Stretching zero-point energy of HNO

Consider the 2 bonds of HNO, leaving out all other motion: 1 is N–O (1.197 Å, a = 2.3 Å⁻¹); 2 is N–H (1.063 Å, a = 2.43 Å⁻¹). With Δrᵢ a bond's extension and aᵢ its Morse parameter, let xᵢ = aᵢΔrᵢ ∈ ℝ, pᵢ = −i∂/∂xᵢ and yᵢ = 1 − exp(−xᵢ). Wilson's kinetic matrix and B3LYP/def2-TZVPP force constants, rounded and without couplings under 0.4%, give symmetric matrices g and f. In cm⁻¹, H = p·gp + y·fy, with

p·gp = 11.9p₁² + 106p₂² − 4.3p₁p₂,
y·fy = 61400y₁² + 19300y₂² + 9600y₁y₂.

Bound its lowest eigenvalue E. All claims are about this model, not about experiment.

Bounds, including any figure marked "at least" or "at most", are rounded outwards (lower ones down, upper ones up); within lower bounds, ε and d·η/2 are rounded up, and the bonds' energies down, while the full N is shrunk slightly. The percentages below come from the printed numbers.

Uncoupled, each bond would be a Morse oscillator with energy √(gᵢᵢfᵢᵢ) − gᵢᵢ/4, in all 851.812 + 1403.815 = 2255.627. Since |2gᵢⱼpᵢpⱼ| ≤ ε(gᵢᵢpᵢ² + gⱼⱼpⱼ²) for ε = |gᵢⱼ|/√(gᵢᵢgⱼⱼ), and likewise for f, paying for the cross terms leaves the shares (0.939, 0.939) of the gᵢᵢ and (0.86, 0.86) of the fᵢᵢ. So E ≥ 765.34 + 1260.44 = 2025.78, and with one quantum in bond 1 the next level is at least 3539.71.

Completing a square with any vector field F(x) gives p·gp ≥ div F − F·g⁻¹F. Take F = N(y − η) for a matrix N with diagonal d, so that div F = Σdᵢ(1 − yᵢ), and put η = f⁻¹d/2. What remains is a quadratic form, and

E ≥ tr N − d·η/2 whenever f − Nᵀg⁻¹N ⪰ 0.

For N = diag(806.8, 1379.1) that matrix has the pivots 6500, 0.453, and E ≥ 2185.9 − 25.53. The choice N = √(gf) makes the matrix vanish. Its trace is half the sum of the harmonic frequencies 1692.2, 2856.5, which before their rounding is at least 2274.361. It has d = (848.06, 1426.30) and η = (0.00410, 0.0359), whose unrounded values give d·η/2 ≤ 27.363. A rounded version that passes the test exactly is N = [848.05, 6.87; 165.67, 1426.3], which gives 2246.987.

From above, take the product of exp(−bᵢ(1 − mᵢ)xᵢ + bᵢyᵢ), with b = (71.83, 13.49) and means ⟨y⟩ = m = (0.00414, 0.036). Its energy is 1114.85 (kinetic) + 1115.22 (variances) + 27.50 (m·fm). Ritz's method multiplies it by polynomials in y. Each distance below is to the best opposite bound, 2247.07920 or 2247.08019, relative to the anharmonic correction 27.363.

method | bound | distance | time
N diagonal | ≥ 2160.37 | 317% | 20 ms
N full (4 entries) | ≥ 2246.998 | 0.30% | 2 ms
degree 0 (1 function) | ≤ 2257.6 | 38% | 10 ms
degree 2 (6 functions) | ≤ 2247.35 | 0.99% | 10 ms
degree 4 (15 functions) | ≤ 2247.0848 | 0.020% | 10 ms
degree 6 (28 functions) | ≤ 2247.08019 | 0.0036% | 10 ms

Temple's inequality, with the variance 1.272 at degree 6 and the next level's bound 3539.71, gives E ≥ 2247.07920. That beats the full N. So 2247.07920 ≤ E ≤ 2247.08019 for HNO, and the uncoupled value is too high by at least 8.5.

Relative to the diagonal, bonds 1 and 2 are coupled by −0.061 in g and 0.139 in f, and their y's have correlation −0.097 in the Ritz state. Ignoring it costs at most 87 from below (N diagonal) and at most 11 from above (a product).

For other masses, recalculate the full N, and the Ritz value at degree 6 with b and m adapted to the new g. A deuteron on bond 2 makes g₂₂ = 56.65 and 1873.293 ≤ E ≤ 1873.367.

Gaps and ratios use the printed bounds unless stated. Intermediate decimals and uncertified values are each rounded from full precision. The final lower bound is from Temple's inequality. The rounded N that is printed proves less.